Necessary and sufficient conditions for the well e^(−r) + r²e^(−3r) to bind

In the continuum in three dimensions, H = −∇² − g v(r) (ħ = 1, mass ½), with v(r) = e^(−r) + r²e^(−3r). For angular momenta ℓ = 0, 1, 2, 3, 5, 7 and 12, bound the coupling at which the first bound state appears.

Bounds and their coefficients are rounded outwards (lower bounds down, sufficient couplings up). The table of lower bounds and the errors come from the printed numbers.

With t = ln r and λ = ℓ + ½, a sector binds exactly when some w(t), which stands for √r times the radial function, has ∫(w′² + λ²w²) dt < g∫q w² dt, where q = r²v. Hölder's inequality and the sharp Sobolev inequality on the line then require g^p I(p) ≥ C(2λ)^(2p−1), with I(p) = ∫q^p dt and C = p^p Γ(p)²/((p − 1)^(p−1) Γ(2p)) (Glaser–Martin–Grosse–Thirring). p = 1 is Bargmann's condition.

I(1) = ∫ [r e^(−r) + r³e^(−3r)] dr = 1 + 2/27 = 29/27 ≈ 1.07407, so g ≥ 54λ/29
I(5/4) = ∫ r^(3/2) (e^(−r) + r²e^(−3r))^(5/4) dr ≈ 0.834161, so g ≥ 2.9810λ^(6/5)
I(3/2) = ∫ r²(e^(−r) + r²e^(−3r))^(3/2) dr ≈ 0.662877, so g ≥ 3.3591λ^(4/3)
I(2) = ∫ [r³e^(−2r) + 2r⁵e^(−4r) + r⁷e^(−6r)] dr = 3/8 + 15/256 + 35/11664 = 81479/186624 ≈ 0.436594, so g ≥ 3.4951λ^(3/2)
I(3) = ∫ [r⁵e^(−3r) + 3r⁷e^(−5r) + 3r⁹e^(−7r) + r¹¹e^(−9r)] dr ≈ 0.207312, so g ≥ 3.2626λ^(5/3)
I(4) = ∫ [r⁷e^(−4r) + 4r⁹e^(−6r) + 6r¹¹e^(−8r) + 4r¹³e^(−10r) + r¹⁵e^(−12r)] dr ≈ 0.104651, so g ≥ 3.0168λ^(7/4)
I(6) = ∫ [r¹¹e^(−6r) + 6r¹³e^(−8r) + 15r¹⁵e^(−10r) + 20r¹⁷e^(−12r) + 15r¹⁹e^(−14r) + 6r²¹e^(−16r) + r²³e^(−18r)] dr ≈ 0.0290842, so g ≥ 2.6904λ^(11/6)
p → ∞ is Hardy's bound. q peaks at r ≈ 1.87, where dq/dr = −r(r − 2)e^(−r) − r³(3r − 4)e^(−3r) vanishes, and q ≤ 0.58373 gives g ≥ 1.7131λ².

The resulting lower bounds on g are:
ℓ | p = 1 | 5/4 | 3/2 | 2 | 3 | 4 | 6 | ∞
0 | 0.931 | 1.297 | 1.3330 | 1.23 | 1.02 | 0.896 | 0.754 | 0.428
1 | 2.79 | 4.84 | 5.76 | 6.42 | 6.41 | 6.13 | 5.65 | 3.85
2 | 4.65 | 8.95 | 11.3 | 13.8 | 15.024 | 14.994 | 14.43 | 10.7
3 | 6.51 | 13.4 | 17.8 | 22.8 | 26.32 | 27.018 | 26.74 | 20.9
5 | 10.2 | 23.0 | 32.6 | 45.0 | 55.9 | 59.5 | 61.255 | 51.8
7 | 13.9 | 33.4 | 49.3 | 71.7 | 93.7 | 102.5 | 108.1 | 96.3
12 | 23.2 | 61.7 | 97.4 | 154 | 219 | 250 | 275 | 267

As v never rises, the s wave also needs √g ∫√v dr ≥ π/2 (Calogero–Cohn), and ∫√v dr ≈ 2.06246 gives g ≥ 0.58. Martin's s-wave condition is g² ∫v dr ∫r²v dr ≥ 1. Here ∫v dr = 1 + 2/27 = 29/27 ≈ 1.07407 and ∫r²v dr = 2 + 8/81 = 170/81 ≈ 2.09877, so g ≥ 0.66.

Any trial w gives a sufficient coupling, the left side's integral over the right's. Calogero's has a kink at r = R, and the Sobolev optimizers are smooth.
ℓ = 0: √min(r/R, R/r) with R = 1.7 gives 1/0.64436, or 1.56. √sech(ln(r/1.6)) gives (3π/8)/0.877382, or 1.3428.
ℓ = 1: min(r/R, R/r)^(3/2) with R = 1.8 gives 3/0.33360, or 9.00. sech(3 ln(r/1.8)/2) gives 4/0.607171, or 6.588.
ℓ = 2: min(r/R, R/r)^(5/2) with R = 1.8 gives 5/0.21833, or 23.0. sech²(5 ln(r/1.8)/4) gives 8/0.528559, or 15.136.
ℓ = 3: min(r/R, R/r)^(7/2) with R = 1.8 gives 7/0.16071, or 43.6. sech³(7 ln(r/1.8)/6) gives (64/5)/0.472177, or 27.109.
ℓ = 5: min(r/R, R/r)^(11/2) with R = 1.8 gives 11/0.10440, or 105.4. sech⁵(11 ln(r/1.8)/10) gives (512/21)/0.397499, or 61.336.
ℓ = 7: min(r/R, R/r)^(15/2) with R = 1.8 gives 15/0.077090, or 195. sech⁸(15 ln(r/1.8)/16) gives (98304/2431)/0.369991, or 109.294.
ℓ = 12: min(r/R, R/r)^(25/2) with R = 1.8 gives 25/0.046498, or 538. sech⁸(25 ln(r/1.9)/16) gives (163840/2431)/0.231604, or 291.0.

A validated node count gives the true thresholds, and relative errors are measured from the middle of its interval. The table has them for the better upper bound and for the best finite p above. Its last columns share out the latter's loss, unless that is negligible, between the two inequalities, in the true state (uncertified).
ℓ | between | upper bound's error | p | its error | Hölder's share | Sobolev's
0 | 1.34068 and 1.34069 | 0.16% | 3/2 | 0.57% | 83% | 17%
1 | 6.5233 and 6.5234 | 0.99% | 2 | 1.6% | 62% | 38%
2 | 15.0935 and 15.0936 | 0.28% | 3 | 0.46% | 63% | 37%
3 | 27.0755 and 27.0756 | 0.12% | 4 | 0.21% | 64% | 36%
5 | 61.3020 and 61.3021 | 0.055% | 6 | 0.077% | 64% | 36%
7 | 109.2255 and 109.2256 | 0.063% | 6 | 1.0% | 53% | 47%
12 | 288.98 and 288.99 | 0.70% | 6 | 4.8% | 52% | 48%